One electron in He₄H⁸⁺, with neighbouring nuclei 1.65 bohr apart

Nuclei of charges 1, 2, 2, 2 and 2 are fixed with the last four 1.65 bohr from the first, in tetrahedral directions. In atomic units and in the continuum, an electron has h = −∇²/2 − Σ Zₖ/rₖ. Bound its lowest level E.

Final and intermediate bounds are rounded outwards (lower ones down, upper ones up), with their coefficients rounded in the safe direction and distances between nuclei down. Gaps come from the printed bounds.

1. The united atom. With kinetic shares 1/9, 2/9, 2/9, 2/9, 2/9, h is an average of atoms of charge 9, so E ≥ −9²/2 = −40.5.

2. One function on each nucleus. With K = (κ² − ∇²)/2, each 1/rₖ is K/κ on e^(−κrₖ) and at most K/(2κ) on its K-orthogonal complement (Coulomb Sturmians). In K's inner product their normalized overlap is S = (1 + κd)e^(−κd) at distance d. So h's nth level is at least −κ²/2 if Σ Zₖ + λₙ ≤ 2κ, where λₙ is the nth largest eigenvalue of SₖₗZₗ.
At κ = 5.51, S is at most 0.0012 (d = 1.65) and 0.0001 (d = 1.65√(8/3)), and λ₁ is at most the largest row sum with the weights 0.01, 1, 1, 1, 1:
nucleus 1: 1 + (8·0.0012)/0.01 = 1.96
nuclei 2, 3, 4 and 5: 2 + 0.01·0.0012 + 6·0.0001 ≤ 2.001
As 9 + 2.001 ≤ 2·5.51, E ≥ −5.51²/2 ≥ −15.181.

3. A ball around each nucleus. For any vector field F, −∇² ≥ div F − F². Take F outward, of size Z(1 − x²) with x = r/a, in disjoint balls of radius a, and zero outside. In a ball that leaves the potential −W, with W ≤ Z²(1 − x²)²/2 + 2Zx/a + Σ Zₖ/(dₖ − ax), summed over the other nuclei at distances dₖ. That sum is convex, so it lies below its chord. The resulting quartic is convex for x ≥ 0.6, and below that x² − x⁴/2 ≥ 0.82x². Outside the balls the attraction is harmonic, so it peaks on a surface, where it's below W. Hence E ≥ −max W.
Nucleus 1, a = 0.5775: the chord runs from 8/1.65 ≤ 4.849 to 8/1.0725 ≤ 7.460, so
W ≤ 5.349 + 6.075x − x² + x⁴/2 ≤ max(5.349 + 0.6·6.075 − 0.36·0.82, 10.924) = 10.924.
Nuclei 2, 3, 4 and 5, a = 1.0725: the chord runs from 1/1.65 + 6/2.694 ≤ 2.834 to 1/0.5775 + 6/1.6215 ≤ 5.432, so
W ≤ 4.834 + 6.328x − 4x² + 2x⁴ ≤ max(4.834 + 0.6·6.328 − 0.36·3.28, 9.162) = 9.162.
So E ≥ −10.924.

4. A trial state. Put (1 + s)e^(−s) at nucleus 1, with s = 2r. Its kinetic energy is (3/14)·2², and its potential is 2·v(s), with v = 1/s − (1/s + 19/14 + 5s/7 + s²/7)e^(−2s).
Charge 1 at the centre: v = 9/14.
Charge 8 at distance 1.65: s = 3.3 and v ≥ 0.29544.
So E ≤ (3/14)·2² − 2·(9/14 + 8·0.29544) ≤ −5.155.

Result: −10.924 ≤ E ≤ −5.155. Relative to the trial state's total binding, 5.155, the gaps are 686% (united atom), 194% (Sturmians) and 112% (balls). A Gaussian basis gives −5.418 (uncertified), 5.506 above the lower bound and 0.263 below the upper. The nuclei repel by 8/1.65 + 24/(1.65√(8/3)) ≥ 13.755, so the total is at least 2.831, above the −2 of separated nuclei.

Second case. Nuclei of charges 1, 2, 2, 2 and 2 are fixed with the last four 2 bohr from the first, in tetrahedral directions.

1. The united atom. As in the last case.

2. One function on each nucleus.
At κ = 5.51, S is at most 0.0002 (d = 2) and 0.0001 (d = 2√(8/3)), and λ₁ is at most the largest row sum with the weights 0.01, 1, 1, 1, 1:
nucleus 1: 1 + (8·0.0002)/0.01 = 1.16
nuclei 2, 3, 4 and 5: 2 + 0.01·0.0002 + 6·0.0001 ≤ 2.001
As 9 + 2.001 ≤ 2·5.51, E ≥ −5.51²/2 ≥ −15.181.

3. A ball around each nucleus.
Nucleus 1, a = 0.7: the chord runs from 8/2 = 4 to 8/1.3 ≤ 6.154, so
W ≤ 4.5 + 5.012x − x² + x⁴/2 ≤ max(4.5 + 0.6·5.012 − 0.36·0.82, 9.012) = 9.012.
Nuclei 2, 3, 4 and 5, a = 1.3: the chord runs from 1/2 + 6/3.265 ≤ 2.338 to 1/0.7 + 6/1.965 ≤ 4.483, so
W ≤ 4.338 + 5.222x − 4x² + 2x⁴ ≤ max(4.338 + 0.6·5.222 − 0.36·3.28, 7.56) = 7.56.
So E ≥ −9.012.

4. A trial state. Put (1 + s)e^(−s) at nucleus 1, with s = 1.9r. Its kinetic energy is (3/14)·1.9², and its potential is 1.9·v(s), with v = 1/s − (1/s + 19/14 + 5s/7 + s²/7)e^(−2s).
Charge 1 at the centre: v = 9/14.
Charge 8 at distance 2: s = 3.8 and v ≥ 0.25995.
So E ≤ (3/14)·1.9² − 1.9·(9/14 + 8·0.25995) ≤ −4.399.

Result: −9.012 ≤ E ≤ −4.399. Relative to the trial state's total binding, 4.399, the gaps are 821% (united atom), 245% (Sturmians) and 105% (balls). A Gaussian basis gives −4.672 (uncertified). The nuclei repel by 8/2 + 24/(2√(8/3)) ≥ 11.348, so the total is at least 2.336, above the −2 of separated nuclei.

Third case. Nuclei of charges 1, 2, 2, 2 and 2 are fixed with the last four 3 bohr from the first, in tetrahedral directions.

1. The united atom. As in the last case.

2. A ball around each nucleus.
Nucleus 1, a = 1.05: the chord runs from 8/3 ≤ 2.667 to 8/1.95 ≤ 4.103, so
W ≤ 3.167 + 3.341x − x² + x⁴/2 ≤ max(3.167 + 0.6·3.341 − 0.36·0.82, 6.008) = 6.008.
Nuclei 2, 3, 4 and 5, a = 1.95: the chord runs from 1/3 + 6/4.898 ≤ 1.559 to 1/1.05 + 6/2.948 ≤ 2.988, so
W ≤ 3.559 + 3.481x − 4x² + 2x⁴ ≤ max(3.559 + 3.481²/(4·3.28), 5.04) = 5.04.
So E ≥ −6.008.

3. A trial state. Put e^(−s) at nucleus 2, with s = 2r. Its kinetic energy is (1/2)·2², and its potential is 2·v(s), with v = 1/s − (1/s + 1)e^(−2s).
Charge 2 at the centre: v = 1.
Charge 1 at distance 3: s = 6 and v ≥ 0.16665.
Charge 6 at distance 3√(8/3): s ≤ 9.7980 and v ≥ 0.10206.
So E ≤ (1/2)·2² − 2·(2 + 0.16665 + 6·0.10206) ≤ −3.558.

Result: −6.008 ≤ E ≤ −3.558. Relative to the trial state's total binding, 3.558, the gaps are 1038% (united atom) and 68.9% (balls). The nuclei repel by 8/3 + 24/(3√(8/3)) ≥ 7.565, so the total is at least 1.557, above the −2 of separated nuclei.